Weighted clusters for the spin-3/2 Heisenberg model on a bond-depleted checkerboard lattice, J = (1, 0.5)

Spins 3/2 sit on an infinite checkerboard lattice with 1/2 of its bonds removed. Its 2D cell has two sites (A1, A2), and A1(0,1) is A1 shifted by (0,1) cells. Each cell's three bonds form two symmetry classes:
class 1, J₁ = 1: A1–A2 (making dimers)
class 2, J₂ = 0.5: A1–A1(0,1), A2–A2(1,0) (making chains)
H = Σ J Sᵢ·Sⱼ counts each bond once, with ħ = 1. Bound the ground-state energy per site, e.

Bounds are rounded outwards (lower ones down, upper ones up). Unless stated otherwise, gaps and percentages come from the printed numbers.

Let c₁, c₂ be the means of ⟨S·S⟩ over each class. Then e = 0.5 c₁ + 0.5 c₂. Adding angular momenta shows c₁ + c₂ ≥ −6 on a two-arm star (A1, A2, A1(0,1)). Multiplying by 0.5 gives e ≥ −3.0000.

Any state bounds e from above. These repeat a unit along the given cell vectors, perhaps with commuting or disjoint gates on top, so that interval arithmetic can evaluate them on the infinite lattice.
optimized unit | repeated by | e ≤
four unentangled spins | (1,1) (1,−1) | −2.25 + 10⁻⁶
four spins with 6 commuting gates exp(−iθSᶻSᶻ), one a bond, in local axes | (1,1) (1,−1) | −2.5536
two 8-site clusters | (2,2) (2,−2) | −2.5464
two 8-site clusters joined by eight 2-site gates | (2,2) (2,−2) | −2.6106

For Anderson's cluster bound, spread one cell's total couplings, 1 for c₁ and 1 for c₂, over the matching terms in a cluster, to make an operator W. Averaged over its symmetry copies, ⟨W⟩ = 2e in the ground state, so e ≥ λ/2 for its lowest eigenvalue λ. The weights can be tuned, and other terms added with weights that cancel over equivalent places, since neither changes that average. These are five of 34 clusters tried with tuned weights, each the best trade-off of bound and simplicity in its size range, except IV, picked as a weaker contrast:
I, A1 with its three neighbours: A1, A2, A1(0,−1), A1(0,1)
II, A1 with its three neighbours and one further site: A1, A2, A1(0,−1), A1(0,1), A2(0,1)
III, a class-2 bond with three of its four neighbours and one further site: A1, A1(0,1), A2, A2(0,1), A1(0,2), A2(−1,0)
IV, a class-1 bond with two of its four neighbours and two further sites: A1, A2, A1(0,1), A2(−1,0), A1(−1,0), A2(0,1)
V, a class-1 bond with its four neighbours and two further sites: A1, A2, A1(0,1), A2(−1,0), A1(0,−1), A2(1,0), A1(1,0), A2(0,−1)

The table has certified lower bounds on e, with the number of free weights in brackets. The gap is from a row's best bound to the best trial state's energy, relative to that energy's magnitude, 2.6106.
cluster | sites | bonds by class | equal weights | tuned weights | added pair terms | added four-site terms | gap | seconds
I | 4 | 1+2 | −2.8002 | −2.8002 (1) | −2.8002 (2) | none free | 7.3% | 0.1
II | 5 | 2+2 | −2.8383 | −2.7920 (2) | −2.7910 (6) | none free | 6.9% | 0.1
III | 6 | 2+3 | −2.8154 | −2.7773 (3) | −2.7595 (10) | none free | 5.7% | 0.7
IV | 6 | 3+2 | −2.9265 | −2.8990 (1) | −2.8989 (2) | none free | 11% | 0.3
V | 8 | 3+4 | −2.8668 | −2.7571 (2) | −2.7428 (8) | not run | 5.1% | 19
On V, tuned weights close 43% of the gap from −2.8668 and added pair terms 5.6%. The 5 sites of II beat the 6 of IV by 0.1079.

Number the sites of V from 1 to 8. Each row's terms share its weight evenly.
for | terms | equal weight | mean in a ground state of that W | tuned weight
c₁ | 1–2 | 1/3 | −2.537 | 0.8
c₁ | 5–8, 6–7 | 2/3 | −3.377 | 0.2
c₂ | 1–3, 2–4 | 0.5 | −2.991 | 0.4
c₂ | 1–5, 2–6 | 0.5 | −2.281 | 0.6
Equal weights let c₁ be −3.377 on 5–8 but −2.537 on the equivalent 1–2. Tuning gives these two terms the weights 0.10 and 0.80, and both means become −3.013 in a mixture of the tuned W's lowest states. For total Sᶻ = 0, 1, 2, 3, 4, W's lowest levels are −5.5146, −5.4840, −5.4195, −5.3152, −5.1631, and no other sector goes below the least of them. With these rounded weights, interval Cholesky factorization proves W ≥ −5.5147, so e ≥ −2.7574. The table's −2.7571 comes from a separate certificate, with the weights tuned to seven decimals.

That optimum still tells apart operators that the lattice makes equivalent. Added terms equalize the sets (a) and (b) in turn, each the best of up to four tried, using two of the six further free weights.
set | added terms | mean just before its turn | weight
(a) | S·S on 1–4, 2–3 | 2.143 | 0.236
(a) | S·S on 1–8, 2–7 | 2.022 | −0.236
(b) | S·S on 3–4 | −2.334 | −0.026
(b) | S·S on 7–8 | −2.130 | 0.026
The four earlier weights are now 0.808, 0.192, 0.481, 0.519. With this rounding, W ≥ −5.4862, so e ≥ −2.7431, a gain of 0.0143. With unrounded weights, the two steps bring 91% and 9% of the gain. The table's −2.7428 comes from a separate certificate, with all eight free weights tuned to seven decimals.

The best lower bound is the table's entry for V with added pair terms, whose certificate isn't printed. So −2.7428 ≤ e ≤ −2.6106, which is 0.3606 to 0.4928 below the unentangled state's −2.25. Quantum Monte Carlo on 968 sites at temperature 1/20 gives an uncertified −2.6227 ± 0.0005, 91% of the way from the lower bound to the upper.
uncertified mean | optimum of cluster V | best trial state | difference × coefficient in e
c₁ | −2.9550 | −2.9195 | 0.0178
c₂ | −2.5305 | −2.3019 | 0.1143
The last column adds up to 0.1321, which differs from cluster V's gap of 0.1322 owing to rounding.

Retuning cluster III, without added terms, at other values of J₂ gives these bounds, beside its uncertified means:
J₂ | e ≥ | c₁ | c₂
−0.1 | −1.9267 | −3.65 | 1.02
0.1 | −1.9296 | −3.63 | −1.12
0.3 | −2.2956 | −3.25 | −2.24
0.7 | −3.2985 | −2.86 | −2.67
0.9 | −3.8402 | −2.74 | −2.74
1.3 | −4.9569 | −2.56 | −2.83
Used as a trial state at another J₂, the original ground state has energy e + (c₂)(J₂ − 0.5), which can't be below that row's bound. Since e ≤ −2.6106, J₂ = 1.3 gives c₂ ≥ (−4.9569 + 2.6106)/0.8 ≥ −2.933 and J₂ = 0.1 gives c₂ ≤ (−1.9296 + 2.6106)/(−0.4) ≤ −1.702.